BH⁴⁺ at a bond length of 0.5: a lower bound from the local energy of a Jastrow function, built term by term from a shortlist

Two electrons move around these fixed nuclei, with positions (x, y, z) in bohr:
  1: charge 5 at (0, 0, −0.004)
  2: charge 1 at (0, 0, 0.496)
E is the ground-state energy. In atomic units, without the constant repulsion between the nuclei, H = −∇²/2 + V, where ∇ acts on the coordinates of both electrons, u is the distance between them, and V is 1/u plus the sum over electrons and nuclei of −(charge)/(distance). Write Δ for ∇².
A variational calculation with many Gaussians gives −26.000, a little above E (computed). The task is to prove a lower bound without a basis set.

Terms that are alike share a coefficient, and are written as sums:
  Σ is over all the nuclei
  Σ_A is over nucleus 1
  Σ_B is over nucleus 2
  Σ_K is over the pair (1, 2), 0.50 apart
Inside a sum, a is an electron's distance from the first nucleus and b from the second. So |∇a| = 1 and Δa = 2/a, and c = ∇a·∇b is the cosine of the angle between the directions to the two nuclei. Also r² = x² + y² + z². A term for one electron stands for its sum over both.
Terms for both electrons depend on u and, inside a sum, on the electrons' distances a₁ and a₂ from the nucleus, on Hylleraas's coordinates s = a₁ + a₂ and t = a₁ − a₂, and on the scalar product h of their positions measured from it. In those terms p = a₁a₂, and c is instead h/p, the cosine of the angle between the electrons. Then
  |∇s|² = 2, |∇t|² = 2, |∇u|² = 2, |∇h|² = (s² + t²)/2, ∇s·∇t = 0, ∇s·∇u = s(1 − c)/u, ∇s·∇h = sc, ∇t·∇u = t(1 + c)/u, ∇t·∇h = −tc, ∇u·∇h = −u, Δs = 2s/p, Δt = −2t/p, Δu = 4/u, Δh = 0.
They may also use v = z/√(0.1 + r²), with a subscript for the electron.

The local energy of φ = exp(−S) is
  W = Hφ/φ = V + ΔS/2 − |∇S|²/2.
For any state ψ, integration by parts gives ⟨ψ|H − W|ψ⟩ = ∫|∇ψ − ψ∇φ/φ|²/2 ≥ 0, so E ≥ inf W (Barta's inequality). Here S must be finite inside the region. It may have cusps, but no kink across a surface, which would add a delta function to W. W is concave in the coefficients of S, so optimizing them is a convex problem with one constraint for each configuration, and only a few constraints are active. Adding a multiple of f to S changes W at the rate Δf/2 − ∇S·∇f. It can raise the best bound by at most its coefficient times the sum of these rates, weighted by the active constraints' Lagrange multipliers. Limits are for ε → 0⁺. Where W diverges, the constraint is that its leading coefficient is not negative, and the rates are those of that coefficient. The rates use the printed coefficients. Multipliers and optimized values are only computed. The multipliers add up to 1, apart from those where W diverges, and negligible ones are left out. “Proved” means that W ≥ the bound was verified for all configurations by interval arithmetic on boxes, with 1/r as a coordinate far away, and with each pole bounded through its coefficient. In six dimensions that is costly, so only the last S is proved. To keep it affordable, the optimization holds the coefficient of each pole at a nucleus above 0.06, and that of 1/u above 0.15. The proved bound is rounded down, and the gaps and the final percentage come from the printed energies.

Start with S = α Σ_A(a) + β Σ_B(a), a product of orbitals on all the nuclei. W's poles at the nuclei must not be negative, so α ≥ 5 and β ≥ 1. But far away all the ∇a are parallel, so |∇S|² tends to at least 72, and the best bound is only −36. S needs each cusp only near its own nucleus.

The first new term comes from a scan of logarithms and reciprocals of sums over the nuclei, with constants sized from the charges and the variational calculation. Every candidate in turn is added, with all the coefficients roughly optimized, and one is picked by how much of the gap to the computed E it closes, with a penalty for its length. The other candidates shown are sampled afterwards, favouring those that gain, but leaving out any that beat it or nearly tie.

Round 1. About 70 candidates are tried for a term γf, including these:
  f = ln(Σ(1/(1 + a))), for which, with m for the sum, ∇m = Σ((−1/(1 + a)²)∇a), Δm = Σ(2/(1 + a)³ − 2/(a(1 + a)²)) and Δf = Δm/m − |∇m|²/m².
  f = ln(Σ(1/(0.3 + a²))), for which, with m for the sum, ∇m = Σ((−2a/(0.3 + a²)²)∇a), Δm = Σ(8a²/(0.3 + a²)³ − 6/(0.3 + a²)²) and Δf = Δm/m − |∇m|²/m².
  f = ln(Σ(1/(1 + a)⁴)), for which, with m for the sum, ∇m = Σ((−4/(1 + a)⁵)∇a), Δm = Σ(20/(1 + a)⁶ − 8/(a(1 + a)⁵)) and Δf = Δm/m − |∇m|²/m².
  f = ln(5 Σ_A(exp(−2.5a)) + Σ_B(exp(−2.5a))).
With all the coefficients optimized again:
  f | best γ | bound
  ln(Σ(1/(1 + a))) | −4.1 | −29.4
  ln(Σ(1/(0.3 + a²))) | no gain (meaning under about 1% of what is left to gain)
  ln(Σ(1/(1 + a)⁴)) | −0.47 | −28.6
  ln(5 Σ_A(exp(−2.5a)) + Σ_B(exp(−2.5a))) | −1.1 | −28.2
Keep ln(5 Σ_A(exp(−2.5a)) + Σ_B(exp(−2.5a))), so that S = α Σ_A(a) + β Σ_B(a) + γ ln(5 Σ_A(exp(−2.5a)) + Σ_B(exp(−2.5a))).
Refined further, the optimum has γ ≈ −1.06, β ≈ −0.0305 and α ≈ 2.55, and before rounding gives inf W ≈ −28.23 (computed), which leaves a gap of 2.2 to the computed E.
At the optimum, the active constraints are:
  (1) electron 1 at (−0.125, 0.026, 0.136), 0.19 from nucleus 1; electron 2 at (1/ε, 0, 0.06/ε), far away: multiplier 1
  (2) electron 1 at (ε, 0, −0.004), on nucleus 1; electron 2 at (0.8/ε, 0, 0.6/ε), far away: εW → α − 2.36γ − 5 (to three digits), multiplier 4.6
  (3) electron 1 at (ε, 0, 0.496), on nucleus 2; electron 2 at (1/ε, 0, 0.3/ε), far away: εW → β − 1.03γ − 1 (to three digits), multiplier 0.37

Later terms often gain nothing until others are there, so a larger search, which is not shown, first makes a shortlist. From about 210 simple terms, sized in the same way, it adds many to S, picking each to reduce the mean square of W's shortfall below a goal near the computed E. It then drops the least useful of them until eight are left, and repeats the adding and dropping twice more.
The later rounds go back to the S of round 1, and only decide in what order to add these terms, and when to stop. Each optimizes roughly with every unused one, then fully with the three that look best, and keeps the best of those. Their pairs are tried too, and the best pair is kept instead if it does clearly better and none of the three gains much alone. Only then are the pairs shown, without near-ties. A few other terms are drawn at random for comparison. They are never kept, and are left out if they nearly tie with the best of the three, or beat it.

Round 2. The shortlist has eight candidates for a term δf, and these look best:
  f = Σ_A(t²/(0.5 + s + u)), Δf = Σ_A(4/(0.5 + s + u) − 4t²/(p(0.5 + s + u)) − 4t²(2 + c)/(u(0.5 + s + u)²) − 2st²/(p(0.5 + s + u)²) + 4st²(1 − c)/(u(0.5 + s + u)³) + 8t²/(0.5 + s + u)³).
  f = Σ_K(a/(0.5 + b)), Δf = Σ_K(2/(a(0.5 + b)) − 2a/(b(0.5 + b)²) − 2c/(0.5 + b)² + 2a/(0.5 + b)³).
  f = Σ_K(ln(0.2 + ab)), Δf = Σ_K(2a/(b(0.2 + ab)) + 2b/(a(0.2 + ab)) + 2c/(0.2 + ab) − a²/(0.2 + ab)² − b²/(0.2 + ab)² − 2abc/(0.2 + ab)²).
Others, for comparison:
  f = z²/(0.2 + r²)², Δf = 2/(0.2 + r²)² − 28z²/(0.2 + r²)³ + 24r²z²/(0.2 + r²)⁴.
  f = Σ_B(√(0.02 + a²)), Δf = Σ_B(3/√(0.02 + a²) − a²/((0.02 + a²)√(0.02 + a²))).
With all the coefficients optimized again:
  f | rates at (1), (2), (3) | weighted sum | best δ | bound
  Σ_A(t²/(0.5 + s + u)) | −2.4, −1.2, 0 | −7.9 | −0.17 | −28.07
  Σ_K(a/(0.5 + b)) | 0.30, 1.0, −2.0 | 4.2 | 0.095 | −27.87
  Σ_K(ln(0.2 + ab)) | 1.4, 2.5, 2.5 | 14 | 0.040 | −27.92
  z²/(0.2 + r²)² | −11, 0, 0 | −11 | −0.0083 | −28.19
  Σ_B(√(0.02 + a²)) | −0.64, 0, 0 | −0.64 | −1.2 | −28.10
Keep Σ_K(a/(0.5 + b)), so that S = α Σ_A(a) + β Σ_B(a) + γ ln(5 Σ_A(exp(−2.5a)) + Σ_B(exp(−2.5a))) + δ Σ_K(a/(0.5 + b)).
Refined further, the optimum has δ ≈ 0.097, γ ≈ −1.29, β ≈ −0.0757 and α ≈ 1.9, and before rounding gives inf W ≈ −27.87 (computed), which leaves a gap of 1.9.
At the optimum, the active constraints are:
  (1) electron 1 at (−0.34, 0, 0.14), 0.37 from nucleus 1; electron 2 at (0.34, 0, 0.14), 0.37 from nucleus 1; u ≈ 0.68: multiplier 0.64
  (2) electron 1 at (−0.26, 0, 0.13), 0.29 from nucleus 1; electron 2 at (0.47, 0, 0.14), 0.49 from nucleus 1; u ≈ 0.73: multiplier 0.36
  (3) electron 1 at (ε, 0, −0.004), on nucleus 1; electron 2 at (6, 0, 3.3), 6.6 from nucleus 2; u ≈ 6.8: εW → α − 2.36γ + δ − 5 (to three digits), multiplier 4.4
  (4) electron 1 at (ε, 0, 0.496), on nucleus 2; electron 2 at (1.19, 0, −0.29), 1.2 from nucleus 1; u ≈ 1.4: εW → β − 1.03γ − 2δ − 1 (to three digits), multiplier 0.11

Round 3. The shortlist has seven candidates for a term ηf, and these look best:
  f = Σ(u/(0.5 + s)), Δf = Σ(4/(u(0.5 + s)) − 2s(1 − c)/(u(0.5 + s)²) − 2su/(p(0.5 + s)²) + 4u/(0.5 + s)³).
  f = Σ_B(u²/(1 + s + u)²), Δf = Σ_B(12/(1 + s + u)² − 8s(1 − c)/(1 + s + u)³ − 24u/(1 + s + u)³ − 4su²/(p(1 + s + u)³) + 12su(1 − c)/(1 + s + u)⁴ + 24u²/(1 + s + u)⁴).
  f = Σ(u/(1 + s)), Δf = Σ(4/(u(1 + s)) − 2s(1 − c)/(u(1 + s)²) − 2su/(p(1 + s)²) + 4u/(1 + s)³).
Others, for comparison:
  f = Σ_A(t²/(0.2 + s + u)), Δf = Σ_A(4/(0.2 + s + u) − 4t²/(p(0.2 + s + u)) − 4t²(2 + c)/(u(0.2 + s + u)²) − 2st²/(p(0.2 + s + u)²) + 4st²(1 − c)/(u(0.2 + s + u)³) + 8t²/(0.2 + s + u)³).
  f = Σ(t⁴/(0.2 + s)⁴), Δf = Σ(24t²/(0.2 + s)⁴ − 8t⁴/(p(0.2 + s)⁴) − 8st⁴/(p(0.2 + s)⁵) + 40t⁴/(0.2 + s)⁶).
With all the coefficients optimized again:
  f | rates at (1), (2), (3), (4) | weighted sum | best η | bound
  Σ(u/(0.5 + s)) | −8.1, −8.0, −0.13, −0.38 | −8.7 | −0.072 | −27.38
  Σ_B(u²/(1 + s + u)²) | −0.92, −0.93, 0, −0.071 | −0.93 | −0.75 | −27.38
  Σ(u/(1 + s)) | −6.4, −6.3, −0.11, −0.24 | −6.9 | −0.098 | −27.36
  Σ_A(t²/(0.2 + s + u)) | 1.2, 1.0, −1.2, 0 | −4.2 | no gain
  Σ(t⁴/(0.2 + s)⁴) | 0, 0.61, −1.0, −3.1 | −4.5 | no gain
Keep Σ(u/(1 + s)), so that S = α Σ_A(a) + β Σ_B(a) + γ ln(5 Σ_A(exp(−2.5a)) + Σ_B(exp(−2.5a))) + δ Σ_K(a/(0.5 + b)) + η Σ(u/(1 + s)).
Refined further, the optimum has η ≈ −0.0966, δ ≈ 0.405, γ ≈ −1.91, β ≈ −0.0904 and α ≈ 0.145, and before rounding gives inf W ≈ −27.36 (computed), which leaves a gap of 1.4.
At the optimum, the active constraints are:
  (1) electron 1 at (0.13, 0, 0.02), 0.13 from nucleus 1; electron 2 at (0.67, 0, 0.19), 0.70 from nucleus 1; u ≈ 0.57: multiplier 0.61
  (2) electron 1 at (−0.3, 0, 0.11), 0.32 from nucleus 1; electron 2 at (0.3, 0, 0.11), 0.32 from nucleus 1; u ≈ 0.60: multiplier 0.39
  (3) electron 1 at (ε, 0, −0.004), on nucleus 1; electron 2 at (1/ε, 0, −0.1/ε), far away: εW → α − 2.36γ + δ − 5 (to three digits), multiplier 1.8
  (4) electron 1 at (ε, 0, 0.496), on nucleus 2; electron 2 at (0.9/ε, 0, 0.4/ε), far away: εW → β − 1.03γ − 2δ − 1 (to three digits), multiplier 0.41

Round 4. The shortlist has six candidates for a term ζf, and these look best:
  f = Σ_A(h/(1 + s)²), Δf = Σ_A(−4hs/(p(1 + s)³) − 4sc/(1 + s)³ + 12h/(1 + s)⁴).
  f = Σ_A(t²/(0.5 + s + u)).
  f = Σ_A(t²/(0.3 + u)), Δf = Σ_A(4/(0.3 + u) − 4t²/(p(0.3 + u)) − 4t²(2 + c)/(u(0.3 + u)²) + 4t²/(0.3 + u)³).
Others, for comparison:
  f = ln(Σ(1/(1 + a)⁴)).
  f = ln(Σ(1/(0.1 + a)²)), for which, with m for the sum, ∇m = Σ((−2/(0.1 + a)³)∇a), Δm = Σ(6/(0.1 + a)⁴ − 4/(a(0.1 + a)³)) and Δf = Δm/m − |∇m|²/m².
  f = Σ_A(h/(0.2 + s)²), Δf = Σ_A(−4hs/(p(0.2 + s)³) − 4sc/(0.2 + s)³ + 12h/(0.2 + s)⁴).
  f = Σ(t²/(0.5 + u)²), Δf = Σ(4/(0.5 + u)² − 4t²/(p(0.5 + u)²) − 8t²(2 + c)/(u(0.5 + u)³) + 12t²/(0.5 + u)⁴).
With all the coefficients optimized again:
  f | rates at (1), (2), (3), (4) | weighted sum | best ζ | bound
  Σ_A(h/(1 + s)²) | −1.4, 0.94, 0, 0 | −0.49 | −0.81 | −27.10
  Σ_A(t²/(0.5 + s + u)) | −3.1, 1.1, −1.3, 0 | −3.8 | −0.16 | −27.27
  Σ_A(t²/(0.3 + u)) | −8.9, 2.2, −2.0, 0 | −8.2 | −0.077 | −27.17
  ln(Σ(1/(1 + a)⁴)) | 3.5, 10, −3.3, −3.3 | −1.3 | −0.14 | −27.27
  ln(Σ(1/(0.1 + a)²)) | 11, 25, −19, −19 | −26 | −0.012 | −27.26
  Σ_A(h/(0.2 + s)²) | −4.8, 3.2, 0, 0 | −1.7 | −0.15 | −27.22
  Σ(t²/(0.5 + u)²) | −8.8, 3.3, 0, 0 | −4.1 | −0.054 | −27.25
Keep Σ_A(h/(1 + s)²), so that S = α Σ_A(a) + β Σ_B(a) + γ ln(5 Σ_A(exp(−2.5a)) + Σ_B(exp(−2.5a))) + δ Σ_K(a/(0.5 + b)) + η Σ(u/(1 + s)) + ζ Σ_A(h/(1 + s)²).
Refined further, the optimum has ζ ≈ −0.815, η ≈ −0.261, δ ≈ 0.313, γ ≈ −1.72, β ≈ −0.0794 and α ≈ 0.686, and before rounding gives inf W ≈ −27.1 (computed), which leaves a gap of 1.1.
At the optimum, the active constraints are:
  (1) electron 1 at (−0.34, 0, 0.05), 0.34 from nucleus 1; electron 2 at (0.34, 0, 0.05), 0.34 from nucleus 1; u ≈ 0.68: multiplier 0.45
  (2) electron 1 at (0.14, 0, 0.05), 0.15 from nucleus 1; electron 2 at (0.43, 0, 0.22), 0.48 from nucleus 1; u ≈ 0.34: multiplier 0.43
  (3) electron 1 at (0.2, 0, 0.05), 0.21 from nucleus 1; electron 2 at (−3.9, 0, −1.5), 4.2 from nucleus 1; u ≈ 4.4: multiplier 0.12
  (4) electron 1 at (ε, 0, −0.004), on nucleus 1; electron 2 at (0.5/ε, 0, 0.9/ε), far away: εW → α − 2.36γ + δ − 5 (to three digits), multiplier 2.6
  (5) electron 1 at (ε, 0, 0.496), on nucleus 2; electron 2 at (1/ε, 0, 0), far away: εW → β − 1.03γ − 2δ − 1 (to three digits), multiplier 0.4

Round 5. The shortlist has five candidates for a term κf, and these look best:
  f = Σ(u/(0.5 + s)).
  f = Σ_A(t²/(0.3 + u)).
  f = Σ_K(ln(0.2 + ab)).
Others, for comparison:
  f = Σ(h/(0.2 + s)²), Δf = Σ(−4hs/(p(0.2 + s)³) − 4sc/(0.2 + s)³ + 12h/(0.2 + s)⁴).
  f = Σ_A(t⁴/(0.5 + s)⁴), Δf = Σ_A(24t²/(0.5 + s)⁴ − 8t⁴/(p(0.5 + s)⁴) − 8st⁴/(p(0.5 + s)⁵) + 40t⁴/(0.5 + s)⁶).
With all the coefficients optimized again:
  f | rates at (1), (2), (3), (4), (5) | weighted sum | best κ | bound
  Σ(u/(0.5 + s)) | −8.23, 10.4, −2.22, 0, 0 | 0.50 | 0.18 | −27.03
  Σ_A(t²/(0.3 + u)) | 2.0, −5.3, −0.084, −2, 0 | −6.6 | −0.078 | −27.04
  Σ_K(ln(0.2 + ab)) | −8.3, −2.3, −3.0, 2.5, 2.5 | 2.4 | 0.11 | −26.97
  Σ(h/(0.2 + s)²) | 5.8, −7.3, 1.9, 0, 0 | −0.30 | −0.056 | −27.09
  Σ_A(t⁴/(0.5 + s)⁴) | 0, 0.59, 0.46, 0, 0 | 0.31 | no gain
Keep Σ_K(ln(0.2 + ab)), so that S = α Σ_A(a) + β Σ_B(a) + γ ln(5 Σ_A(exp(−2.5a)) + Σ_B(exp(−2.5a))) + δ Σ_K(a/(0.5 + b)) + η Σ(u/(1 + s)) + ζ Σ_A(h/(1 + s)²) + κ Σ_K(ln(0.2 + ab)).
Refined further, the optimum has κ ≈ 0.108, ζ ≈ −0.87, η ≈ −0.263, δ ≈ 0.195, γ ≈ −1.18, β ≈ −0.0343 and α ≈ 1.8, and before rounding gives inf W ≈ −26.97 (computed), which leaves a gap of 0.97.
At the optimum, the active constraints are:
  (1) electron 1 at (−0.2, 0, −0.06), 0.21 from nucleus 1; electron 2 at (0.63, 0, 0.14), 0.65 from nucleus 1; u ≈ 0.85: multiplier 0.53
  (2) electron 1 at (0.09, 0, 0.05), 0.10 from nucleus 1; electron 2 at (0.4, 0, 0.2), 0.45 from nucleus 1; u ≈ 0.34: multiplier 0.47
  (3) electron 1 at (ε, 0, −0.004), on nucleus 1; electron 2 at (1/ε, 0, −0.2/ε), far away: εW → α − 2.36γ + δ + 2.5κ − 5 (to three digits), multiplier 0.69
  (4) electron 1 at (ε, 0, 0.496), on nucleus 2; electron 2 at (1/ε, 0, 0), far away: εW → β − 1.03γ − 2δ + 2.5κ − 1 (to three digits), multiplier 0.46

Round 6. The shortlist has four candidates for a term νf, and these look best:
  f = Σ_A(t²/(0.3 + u)).
  f = Σ_A(t²/(0.5 + s + u)).
  f = Σ(u/(0.5 + s)).
Others, for comparison:
  f = ln(0.1 Σ_A(exp(−10a)) + Σ_B(exp(−10a))).
  f = Σ(u/(0.2 + s)), Δf = Σ(4/(u(0.2 + s)) − 2s(1 − c)/(u(0.2 + s)²) − 2su/(p(0.2 + s)²) + 4u/(0.2 + s)³).
With all the coefficients optimized again:
  f | rates at (1), (2), (3), (4) | weighted sum | best ν | bound
  Σ_A(t²/(0.3 + u)) | 0.75, −8.4, −2.0, 0 | −4.9 | −0.13 | −26.70
  Σ_A(t²/(0.5 + s + u)) | 0.27, −3.0, −1.2, 0 | −2.1 | −0.29 | −26.84
  Σ(u/(0.5 + s)) | −7.5, 9.6, 0, 0 | 0.54 | 0.35 | −26.80
  ln(0.1 Σ_A(exp(−10a)) + Σ_B(exp(−10a))) | 39, −5.9, −9.4, −10 | 6.8 | 0.0060 | −26.96
  Σ(u/(0.2 + s)) | −8.3, 13, 0, 0 | 1.7 | 0.083 | −26.89
Keep Σ_A(t²/(0.3 + u)), so that S = α Σ_A(a) + β Σ_B(a) + γ ln(5 Σ_A(exp(−2.5a)) + Σ_B(exp(−2.5a))) + δ Σ_K(a/(0.5 + b)) + η Σ(u/(1 + s)) + ζ Σ_A(h/(1 + s)²) + κ Σ_K(ln(0.2 + ab)) + ν Σ_A(t²/(0.3 + u)).
Refined further, the optimum has ν ≈ −0.133, κ ≈ 0.138, ζ ≈ −0.365, η ≈ −0.232, δ ≈ 0.125, γ ≈ −0.98, β ≈ −0.0424 and α ≈ 2.27, and before rounding gives inf W ≈ −26.7 (computed), which leaves a gap of 0.70.
At the optimum, the active constraints are:
  (1) electron 1 at (−0.33, 0, −0.08), 0.34 from nucleus 1; electron 2 at (0.33, 0, −0.08), 0.34 from nucleus 1; u ≈ 0.66: multiplier 0.47
  (2) electron 1 at (0.061, 0, 0.105), 0.12 from nucleus 1; electron 2 at (0.324, 0, 0.143), 0.36 from nucleus 1; u ≈ 0.27: multiplier 0.28
  (3) electron 1 at (0.23, 0, −0.08), 0.24 from nucleus 1; electron 2 at (0.49, 0, 0.38), 0.50 from nucleus 2; u ≈ 0.53: multiplier 0.23
  (4) electron 1 at (0, 0, 0.08), 0.084 from nucleus 1; electron 2 at (0, 0, 0.23), 0.23 from nucleus 1; u ≈ 0.15: multiplier 0.02
  (5) electron 1 at (ε, 0, 0.496), on nucleus 2; electron 2 at (0.7/ε, 0, −0.7/ε), far away: εW → β − 1.03γ − 2δ + 2.5κ − 1 (to three digits), multiplier 0.39
  (6) electron 1 at (ε², 0, −0.004), on nucleus 1; electron 2 at (0.8ε, 0, −0.004 − 0.6ε), on nucleus 1; u → 0: ε²W → α − 2.36γ + δ + 2.5κ − 5 (to three digits), multiplier 2.2

Round 7. The shortlist has three candidates for a term τf:
  f = Σ_B(u²/(1 + s + u)²).
  f = Σ(u/(0.5 + s)).
  f = Σ_A(t²/(0.5 + s + u)).
Others, for comparison:
  f = ln(0.05 + r²), Δf = 6/(0.05 + r²) − 4r²/(0.05 + r²)².
  f = Σ_K(1/(0.2 + ab)), Δf = Σ_K(−2a/(b(0.2 + ab)²) − 2b/(a(0.2 + ab)²) − 2c/(0.2 + ab)² + 2a²/(0.2 + ab)³ + 2b²/(0.2 + ab)³ + 4abc/(0.2 + ab)³).
With all the coefficients optimized again:
  f | rates at (1), (2), (3), (4), (5), (6) | weighted sum | best τ | bound
  Σ_B(u²/(1 + s + u)²) | −0.58, 0.76, 0.24, 1.5, 0, 0 | 0.025 | no gain
  Σ(u/(0.5 + s)) | −7.0, 9.9, 2.7, 28, 0, 0 | 0.66 | 0.21 | −26.60
  Σ_A(t²/(0.5 + s + u)) | 1.1, −0.77, 0.32, −0.98, 0, 0 | 0.36 | 0.46 | −26.58
  ln(0.05 + r²) | −21, 12, −16, 37, 0, 0 | −9.5 | −0.016 | −26.59
  Σ_K(1/(0.2 + ab)) | 36.4, −1.75, 32.4, −49.2, −12.5, −12.5 | −9.3 | −0.0088 | −26.66
Keep Σ_A(t²/(0.5 + s + u)), so that S = α Σ_A(a) + β Σ_B(a) + γ ln(5 Σ_A(exp(−2.5a)) + Σ_B(exp(−2.5a))) + δ Σ_K(a/(0.5 + b)) + η Σ(u/(1 + s)) + ζ Σ_A(h/(1 + s)²) + κ Σ_K(ln(0.2 + ab)) + ν Σ_A(t²/(0.3 + u)) + τ Σ_A(t²/(0.5 + s + u)).
Refined further, the optimum has τ ≈ 0.446, ν ≈ −0.301, κ ≈ 0.136, ζ ≈ −0.42, η ≈ −0.247, δ ≈ 0.181, γ ≈ −1.1, β ≈ −0.0428 and α ≈ 1.95, and before rounding gives inf W ≈ −26.58 (computed), which leaves a gap of 0.58.
At the optimum, the active constraints with the largest multipliers, apart from those where W diverges, are:
  (1) electron 1 at (0.06, 0.22, −0.06), 0.23 from nucleus 1; electron 2 at (0.44, 0, 0.1), 0.45 from nucleus 1; u ≈ 0.47: multiplier 0.5
  (2) electron 1 at (0.33, 0, −0.08), 0.34 from nucleus 1; electron 2 at (−0.33, 0, −0.08), 0.34 from nucleus 1; u ≈ 0.66: multiplier 0.28
  (3) electron 1 at (0.04, 0, 0.09), 0.10 from nucleus 1; electron 2 at (0.3, 0, 0.11), 0.32 from nucleus 1; u ≈ 0.26: multiplier 0.09
  (4) electron 1 at (0, 0, 0.06), 0.064 from nucleus 1; electron 2 at (0, 0, 0.2), 0.20 from nucleus 1; u ≈ 0.14: multiplier 0.08

Round 8. The shortlist has two candidates for a term ξf:
  f = Σ(u/(0.5 + s)).
  f = Σ_B(u²/(1 + s + u)²).
Others, for comparison:
  f = Σ_K(1/(a² + b²)), Δf = Σ_K(−12/(a² + b²)² + 8a²/(a² + b²)³ + 8b²/(a² + b²)³ + 16abc/(a² + b²)³).
  f = (v₁ − v₂)²/(0.3 + u).
With all the coefficients optimized again:
  f | best ξ | bound
  Σ(u/(0.5 + s)) | 0.24 | −26.48
  Σ_B(u²/(1 + s + u)²) | no gain
  Σ_K(1/(a² + b²)) | −0.00050 | −26.57
  (v₁ − v₂)²/(0.3 + u) | 0.0010 | −26.57
Keep Σ(u/(0.5 + s)), so that S = α Σ_A(a) + β Σ_B(a) + γ ln(5 Σ_A(exp(−2.5a)) + Σ_B(exp(−2.5a))) + δ Σ_K(a/(0.5 + b)) + η Σ(u/(1 + s)) + ζ Σ_A(h/(1 + s)²) + κ Σ_K(ln(0.2 + ab)) + ν Σ_A(t²/(0.3 + u)) + τ Σ_A(t²/(0.5 + s + u)) + ξ Σ(u/(0.5 + s)).
Refined further, the optimum has ξ ≈ 0.239, τ ≈ 0.358, ν ≈ −0.258, κ ≈ 0.126, ζ ≈ −0.615, η ≈ −0.618, δ ≈ 0.149, γ ≈ −1.05, β ≈ −0.0182 and α ≈ 2.12, and before rounding gives inf W ≈ −26.48 (computed), which leaves a gap of 0.48.
At the optimum, the active constraints with the largest multipliers, apart from those where W diverges, are:
  (1) electron 1 at (−0.26, 0, −0.07), 0.27 from nucleus 1; electron 2 at (0.26, 0, −0.07), 0.27 from nucleus 1; u ≈ 0.52: multiplier 0.345
  (2) electron 1 at (0.035, 0.001, 0.086), 0.097 from nucleus 1; electron 2 at (0.285, 0, 0.067), 0.29 from nucleus 1; u ≈ 0.25: multiplier 0.29
  (3) electron 1 at (0.2, 0.01, −0.13), 0.24 from nucleus 1; electron 2 at (0.44, 0, 0.2), 0.48 from nucleus 1; u ≈ 0.41: multiplier 0.22
  (4) electron 1 at (−0.15, 0, 0.04), 0.16 from nucleus 1; electron 2 at (1/ε, 0, −0.2/ε), far away: multiplier 0.07

Round 9. The shortlist has one candidate for a term θf:
  f = Σ_B(u²/(1 + s + u)²).
Others, for comparison:
  f = ln(Σ(exp(−10a))), for which, with m for the sum, ∇m = Σ((−10 exp(−10a))∇a), Δm = Σ((100 − 20/a) exp(−10a)) and Δf = Δm/m − |∇m|²/m².
  f = √(0.05 + r²), Δf = 3/√(0.05 + r²) − r²/((0.05 + r²)√(0.05 + r²)).
With all the coefficients optimized again:
  f | best θ | bound
  Σ_B(u²/(1 + s + u)²) | 0.88 | −26.41
  ln(Σ(exp(−10a))) | no gain
  √(0.05 + r²) | no gain
Keep Σ_B(u²/(1 + s + u)²), so that S = α Σ_A(a) + β Σ_B(a) + γ ln(5 Σ_A(exp(−2.5a)) + Σ_B(exp(−2.5a))) + δ Σ_K(a/(0.5 + b)) + η Σ(u/(1 + s)) + ζ Σ_A(h/(1 + s)²) + κ Σ_K(ln(0.2 + ab)) + ν Σ_A(t²/(0.3 + u)) + τ Σ_A(t²/(0.5 + s + u)) + ξ Σ(u/(0.5 + s)) + θ Σ_B(u²/(1 + s + u)²).
Refined further, the optimum has θ ≈ 0.9, ξ ≈ 0.351, τ ≈ 0.364, ν ≈ −0.27, κ ≈ 0.137, ζ ≈ −0.501, η ≈ −0.846, δ ≈ 0.144, γ ≈ −1.05, β ≈ −0.0183 and α ≈ 2.1, and before rounding gives inf W ≈ −26.41 (computed), which leaves a gap of 0.41.

With the coefficients rounded one at a time, optimizing the rest again, and with room left for the interval arithmetic,
  S = 2.06 Σ_A(a) − 0.02 Σ_B(a) − 1.06 ln(5 Σ_A(exp(−2.5a)) + Σ_B(exp(−2.5a))) + 0.15 Σ_K(a/(0.5 + b)) − 0.843 Σ(u/(1 + s)) − 0.5 Σ_A(h/(1 + s)²) + 0.14 Σ_K(ln(0.2 + ab)) − 0.29 Σ_A(t²/(0.3 + u)) + 0.4 Σ_A(t²/(0.5 + s + u)) + 0.35 Σ(u/(0.5 + s)) + 0.9 Σ_B(u²/(1 + s + u)²)
is proved to give E ≥ −26.45. Without the electrons' repulsion the energy would be −29.00 (computed), so the bound recovers about 85% of what the repulsion adds.